Electron capture from hydrogen (n = 2) into Si¹³⁺ (n = 19)

An electron in ℝ³ has H = −½Δ − 14/r_A − 1/r_B in atomic units, with A and B fixed R apart. In ξ = (r_A+r_B)/R and η = (r_B−r_A)/R, the level 19wσ of SiH¹⁴⁺ has axial angular momentum m = 0, one node in ξ and 17 nodes in η, and 20xσ has one more in η (the names are those of the united atom). How close do their energies E come for 70 ≤ R ≤ 100?

Bounds are rounded outwards (lower ones down, upper ones up). Percentages and the tables' bounds on the gap come from the printed numbers.

A's n = 19 parabolic state with n₁ = 1, n₂ = 17 has E ≈ −0.2715 − 1/R − 228/(7R²) − 1083/R³, and B's n = 2 state with n₂ = 0 has E ≈ −1/8 − 14/R + 42/R² − 84/R³. To order 1/R these uncertified curves meet at 13/(423/2888) = 88.8, and with all their terms at 81.5. Their combinations have 17 + 0 = 17 or 18 nodes in η.

With E = −2p²/R², 2r_Ar_B(H−E) is the sum of X = −∂(ξ²−1)∂ + p²(ξ²−1) − 15Rξ on ξ > 1 and Y = −∂(1−η²)∂ + p²(1−η²) − 13Rη on |η| < 1. Both levels use X's second eigenvalue α, with Y's 18th or 19th β. Those never coincide, so 19wσ and 20xσ can't cross. As α + β grows with p and vanishes at a level, the level is above a trial energy exactly when α + β > 0 there. On Laguerre and Legendre series, X and Y are diagonal plus a sum of squares. Dropping the squares beyond a cut gives exact floors under α and β, and zeroing the coefficients beyond it gives ceilings.
At R = 80.7612 and p = 30.87928, 19wσ has α ≤ −1089.6162 and β ≤ 1089.6157, so α + β ≤ −0.0005, and 20xσ has α ≥ −1089.6163 and β ≥ 1089.6166, so α + β ≥ 0.0003. In Y, 953.5(1−η²) − 1050η crests at η = −0.55 with the value 1242.6, 153.0 above 19wσ's β ≈ 1089.6, so the electron has to tunnel from B to A.

At 80.7612, cuts at N Laguerre and L Legendre terms give:
N | L | 19wσ | 20xσ | apart by at least | time
5 | 49 | [−0.2939, −0.2923] | [−0.2930, −0.2919] | overlap | 30 ms
5 | 53 | [−0.29295, −0.29238] | [−0.29253, −0.29237] | overlap | 40 ms
6 | 53 | [−0.292406, −0.292387] | [−0.292396, −0.292382] | overlap | 30 ms
6 | 57 | [−0.2923956, −0.2923877] | [−0.2923894, −0.2923869] | overlap | 40 ms
7 | 57 | [−0.29238802, −0.29238789] | [−0.29238731, −0.29238718] | 0.00000058 | 40 ms
8 | 61 | [−0.292387907, −0.292387905] | [−0.292387197, −0.292387194] | 0.000000708 | 50 ms

From 70 to 100 the two trade places. The last column has each one's probability (uncertified) of being on B's side of the crest in Y's potential.
R | 19wσ | 20xσ | gap ≤ | on B
70 | [−0.318, −0.317] | [−0.299, −0.298] | 0.020 | >0.99, <0.01
80.76 | [−0.2923901, −0.2923900] | [−0.2923881, −0.2923880] | 2.1×10⁻⁶ | 0.97, 0.03
80.7608 | [−0.29238852, −0.29238851] | [−0.29238757, −0.29238756] | 9.6×10⁻⁷ | 0.83, 0.17
80.7612 | [−0.2923879054, −0.2923879053] | [−0.2923871948, −0.2923871947] | 7.11×10⁻⁷ | 0.51, 0.49
80.7615 | [−0.29238761, −0.29238760] | [−0.29238676, −0.29238675] | 8.6×10⁻⁷ | 0.23, 0.77
80.762 | [−0.2923873, −0.2923872] | [−0.2923859, −0.2923858] | 1.5×10⁻⁶ | 0.07, 0.93
100 | [−0.287, −0.286] | [−0.262, −0.261] | 0.026 | <0.01, >0.99

A table says nothing between its rows, but the product RE falls as R grows, by the virial theorem. So on a stretch [x, y] the gap is at least (y × 20xσ's floor at y − x × 19wσ's ceiling at x)/y. For instance,
on [92.4, 100], (92.4×0.288 − 100×0.262)/100 ≥ 0.00411;
on [87.8, 92.4], (87.8×0.289 − 92.4×0.272)/92.4 ≥ 0.00261;
on [85.1, 87.8], (85.1×0.29 − 87.8×0.28)/87.8 ≥ 0.00108;
on [80.76124, 80.76134], (80.76124×0.29238785 − 80.76134×0.29238701)/80.76134 ≥ 4.77×10⁻⁷;
on [80.76114, 80.76124], (80.76114×0.29238798 − 80.76124×0.29238715)/80.76124 ≥ 4.67×10⁻⁷;
on [80.76103, 80.76114], (80.76103×0.29238813 − 80.76114×0.29238727)/80.76114 ≥ 4.61×10⁻⁷;
on [72.6, 76.1], (72.6×0.3105 − 76.1×0.2947)/76.1 ≥ 0.00151;
on [70, 72.6], (70×0.317 − 72.6×0.297)/72.6 ≥ 0.00864.
49 stretches prove a gap of at least 4.00×10⁻⁷, 67 stretches (2.9 s) prove 6.50×10⁻⁷, and 109 stretches (4.7 s) prove 7.00×10⁻⁷. So the least gap is in [7.00×10⁻⁷, 7.11×10⁻⁷], which fixes it to 1.6%; its top end is 0.00057% of hydrogen's n = 2 binding energy.

The slopes of the two series differ by 13/R² − 149/R³ − 2997/R⁴ = 0.00164 at R = 80.8. With that, Landau–Zener theory (no bound) gives even odds of capture in one passage at the radial speed π(7.11×10⁻⁷)²/(2 ln 2 × 0.00164) = 7.0×10⁻¹⁰.